Counting the levels of a rounded cone

In the continuum in three dimensions, H = −∇² + V(r) (ħ = 1, mass ½), with V(r) = 100√(1 + r²). For E = 190, 170 and 150, limit the number N(ℓ) of levels below E with angular momentum ℓ, and the total Σ(2ℓ + 1)N(ℓ).

Limits and their constants are rounded outwards to the digits shown (lower ones down, upper ones up), before being turned into whole counts. The tables' limits and the percentages come from the printed numbers.

In t = ln r, N(ℓ) counts the levels of −d²/dt² − q below −λ², where λ = ℓ + ½ and q = r²(E − V). At E = 190, q = 190r² − 100r²√(1 + r²), which peaks at r ≈ 1.1 and vanishes at 1.62. As q ≤ 50.03 ≤ 7.5², only ℓ ≤ 6 can count (Hardy). Each nodal interval needs its own share of ∫q₊^p dt, where q₊ = max(q, 0) (Bargmann for p = 1, otherwise Glaser–Martin–Grosse–Thirring):
∫q₊ dt ≈ 52.650, times 1/2, gives N ≤ 26.33/λ
∫q₊² dt ≈ 1772.6, times 3/16, gives N ≤ 332.4/λ³
∫q₊⁴ dt ≈ 3060200, times 945/8192, gives N ≤ 353100/λ⁷
∫√q₊ dt ≈ 11.550, times 2/π, gives N ≤ 7.36, as V is monotonic (Calogero–Cohn)
Solvable wells in t, with y ∝ r^b, give both limits. Morse's c + A(2y − y²) has ⌈(√A − √(λ² − c))/|b| − ½⌉ levels. A negative count means none. Interval arithmetic proves:
(a) Aimed at ℓ = 0, y = (r/1.1)² allows q ≥ −0.01 + 50(2y − y²), so N ≥ ⌈3.035 − √(λ² + 0.01)/2⌉.
(b) Aimed at ℓ = 0, y = (r/1.1)^(3/2) allows q ≤ 0.04 + 50(2y − y²), so N ≤ ⌈4.215 − 2√(λ² − 0.04)/3⌉.
The table has the three integral limits that depend on λ, which are to be rounded down, and the lettered ones, which are to be rounded up. Then come the range that all the limits prove, Calogero and Cohn's included, and the true N from a validated node count.
ℓ | p=1 | p=2 | p=4 | (a) | (b) | proved | N
0 | 52.7 | 2660 | 45200000 | 2.78 | 3.91 | 3–4 | 3
1 | 17.6 | 98.5 | 20700 | 2.28 | 3.23 | 3–4 | 3
2 | 10.6 | 21.3 | 579 | 1.78 | 2.56 | 2–3 | 2
3 | 7.53 | 7.76 | 54.9 | 1.28 | 1.89 | 2 | 2
4 | 5.86 | 3.65 | 9.45 | 0.78 | 1.22 | 1–2 | 1
5 | 4.79 | 1.998 | 2.32 | 0.28 | 0.56 | 1 | 1
6 | 4.06 | 1.22 | 0.73 | −0.22 | −0.11 | 0 | 0
The total, 56, is bracketed by 3 + 9 + 10 + 14 + 9 + 11 = 56 and 4 + 12 + 15 + 14 + 18 + 11 = 74. For ℓ ≤ 6, Bargmann alone allows 343, and all the integrals 150. Numerically, as λ rises from ½, N drops at λ ≈ 2.325, 4.252 and 6.142. These have Σλ ≈ 12.719 and Σλ³ ≈ 321.14, which are 48% and 97% of their Lieb–Thirring limits, 26.33 and 332.4.

At E = 170, q = 170r² − 100r²√(1 + r²), which peaks at r ≈ 0.94 and vanishes at 1.37. As q ≤ 28.95 ≤ 5.5², only ℓ ≤ 4 can count. The integrals are about 30.217, 587.84, 339510 and 8.7307, so N ≤ 15.11/λ, 110.3/λ³, 39170/λ⁷ and 5.56.
(a) Aimed at ℓ = 0, y = (r/0.94)² allows q ≥ −0.08 + 29(2y − y²), so N ≥ ⌈2.192 − √(λ² + 0.08)/2⌉.
(b) Aimed at ℓ = 0, y = (r/0.94)^(3/2) allows q ≤ 29(2y − y²), so N ≤ ⌈3.091 − 2λ/3⌉.
ℓ | p=1 | p=2 | p=4 | (a) | (b) | proved | N
0 | 30.3 | 883 | 5020000 | 1.90 | 2.76 | 2–3 | 3
1 | 10.1 | 32.7 | 2300 | 1.42 | 2.10 | 2–3 | 2
2 | 6.05 | 7.06 | 64.2 | 0.93 | 1.43 | 1–2 | 2
3 | 4.32 | 2.58 | 6.09 | 0.43 | 0.76 | 1 | 1
4 | 3.36 | 1.22 | 1.05 | −0.07 | 0.10 | 0–1 | 0
The total, 26, is bracketed by 2 + 6 + 5 + 7 = 20 and 3 + 9 + 10 + 7 + 9 = 38.

At E = 150, q = 50r²(3 − 2√(1 + r²)), which peaks at r ≈ 0.77 and vanishes at 1.12. As q ≤ 14.11 ≤ 4.5², only ℓ ≤ 3 can count. The integrals are about 14.583, 138.02, 18910 and 6.0497, so N ≤ 7.292/λ, 25.88/λ³, 2182/λ⁷ and 3.86.
(a) Aimed at ℓ = 0, y = (r/0.77)² allows q ≥ 14(2y − y²), so N ≥ ⌈1.370 − λ/2⌉.
(b) Aimed at ℓ = 0, y = (r/0.77)^(3/2) allows q ≤ 0.11 + 14(2y − y²), so N ≤ ⌈1.995 − 2√(λ² − 0.11)/3⌉.
ℓ | p=1 | p=2 | p=4 | (a) | (b) | proved | N
0 | 14.6 | 208 | 280000 | 1.12 | 1.75 | 2 | 2
1 | 4.87 | 7.67 | 128 | 0.62 | 1.02 | 1–2 | 1
2 | 2.92 | 1.66 | 3.58 | 0.12 | 0.35 | 1 | 1
3 | 2.09 | 0.61 | 0.34 | −0.38 | −0.32 | 0 | 0
The total, 10, is bracketed by 2 + 3 + 5 = 10 and 2 + 6 + 5 = 13.